Temple's bound with a proved gap for a 12-site piece of the triangular lattice in the Hubbard model

The sites, with one orbital each, lie on a triangular grid:

   1   2
 3   4       5   6
       7   8   9
    10  11
      12

The 18 nearest-neighbour bonds are 1–2, 3–4, 5–6, 7–8–9, 10–11–12, 1–3, 1–4, 2–4, 4–7, 5–8, 5–9, 6–9, 7–10, 7–11, 8–11 and 10–12. The Hamiltonian is H = −t Σ hᵢⱼ + Σ εᵢnᵢ + U Σ nᵢ↑nᵢ↓, where hᵢⱼ = Σσ (c†ᵢσ cⱼσ + h.c.) hops along a bond. Here t = −1 and U = 0.75, so energies are in units of |t|. The site energy εᵢ is −2 on site 7, and 0 elsewhere.

With six electrons and total spin 0, this finite lattice model has 15,730 multiplets, with energies E₀ ≤ E₁ ≤ …. We bound E₀ from both sides, using only products of the Hamiltonian with vectors.

Bounds are rounded outwards: lower ones (including Temple's ρ) down, and upper ones (the mean energies) up. Differences and percentages come from the printed numbers.

Temple's inequality says that a state with mean energy m and variance σ² gives E₀ ≥ m − σ²/(ρ − m), provided that m < ρ ≤ E₁. It follows from ⟨(H − E₀)(H − ρ)⟩ ≥ 0. A Ritz value for E₁ is an upper bound, so it can't serve as ρ. But the repulsion is positive, so no level Eⱼ falls as U grows, and at U = 0 all are known. The one-electron levels are −3.1892, −1.8744, −1.5034, −1 (three times), −0.5577, 0, 0.3270, 2.1738, 2.5919 and 3.0321. Listing their occupations from the lowest up, the free singlets begin:

level | occupations | energy
E₀ | 222 | −13.1340
E₁–E₃ | 2211, 22101, 221001 | −12.6306
E₄–E₆ | 2121, 21201, 212001 | −12.2596
E₇ | 2210001 | −12.1883
E₈–E₁₃ | 22011, 220101, 2202, … | −12.1272
E₁₄ | 2120001 | −11.8173

The free E₁ gives ρ = −12.631, but at U = 0.75 the best trial state has m = −12.3892289, which is above it. So start from E₁₄ ≥ −11.818 and raise U in steps, with the start and the steps planned from the numerical low spectrum up to the final U. Eⱼ ≥ x means that at most j levels lie below x, so finding i of them in a window under x leaves at most j − i below the window, there and at all larger U. Residuals verify each value to 10⁻⁴ (0.3 s in all, without the planning).

U | known | eigenvalues found below that | conclusion
0.2 | E₁₄ ≥ −11.818 | −11.8281, −11.8667, −11.8941, −11.8996, −11.9103, −11.9409, −11.9677, −12.0328, −12.0570, −12.0588 | E₄ ≥ −12.059
0.55 | E₄ ≥ −12.059 | −12.0699, −12.1239, −12.1584 | E₁ ≥ −12.159

So ρ = −12.159 is valid at U = 0.75, whereas such a chain from E₇ or E₈ is estimated to end near −12.28. The trial states are Lanczos vectors grown from the free ground singlet, which has Σ⟨nᵢ↑nᵢ↓⟩ = 0.0802 + 2×0.0910 + 0.0411 + 2×0.0104 + 0.0126 + 0.5129 + 0.1482 + 2×0.0078 + 0.1005 = 1.1139, and so m ≈ −13.1340 + 0.75×1.1139. The tridiagonal matrix begins with −12.30, −7.11, −5.52, −3.88, −1.52 on its diagonal and 0.57, 2.90, 3.12, 4.65 beside it. Lehmann's bound is Temple's for the vector of the same Krylov space that makes it highest. Widths are shares of the 0.0904 that m gains in all.

Lanczos steps | m ≥ E₀ | σ² | ρ − m | Temple | width | Lehmann | width
0 | −12.2988 | 0.323 | 0.1398 | −14.61 | 2557% | −14.61 | 2557%
1 | −12.360 | 0.0974 | 0.201 | −12.85 | 542% | −12.74 | 420%
2 | −12.378 | 0.0335 | 0.219 | −12.54 | 179% | −12.49 | 124%
3 | −12.383 | 0.0162 | 0.224 | −12.456 | 81% | −12.426 | 48%
4 | −12.385 | 0.00931 | 0.226 | −12.427 | 46% | −12.406 | 23%
6 | −12.3879 | 0.00501 | 0.2289 | −12.410 | 24% | −12.3948 | 7.6%
8 | −12.388695 | 0.001564 | 0.229695 | −12.3956 | 7.6% | −12.3912 | 2.8%
10 | −12.38900 | 0.000710 | 0.23000 | −12.3921 | 3.4% | −12.38997 | 1.1%
12 | −12.38913 | 0.000256 | 0.23013 | −12.3903 | 1.3% | −12.38950 | 0.41%
15 | −12.38921 | 0.0000944 | 0.23021 | −12.38963 | 0.46% | −12.38932 | 0.12%
20 | −12.3892289 | 0.0000026 | 0.2302289 | −12.389241 | 0.013% | −12.389235 | 0.0067%

Taking E₀ ≈ −12.3892289, after two steps the upper bound is off by 0.011 and Temple's by 0.15. The inequality allows the admixed states to sit at ρ, 0.230 above E₀, while their typical excitation energy σ²/(m − E₀) is 0.0335/0.011 ≈ 3.0. The numerical E₁ ≈ −12.005 in place of ρ would narrow Temple's last bracket by a factor of 1.67. Temple's last bound is −12.389241, and Lehmann's best gives −12.389235 ≤ E₀ ≤ −12.3892289. This singlet is nondegenerate, with the next at least 0.2302289 higher.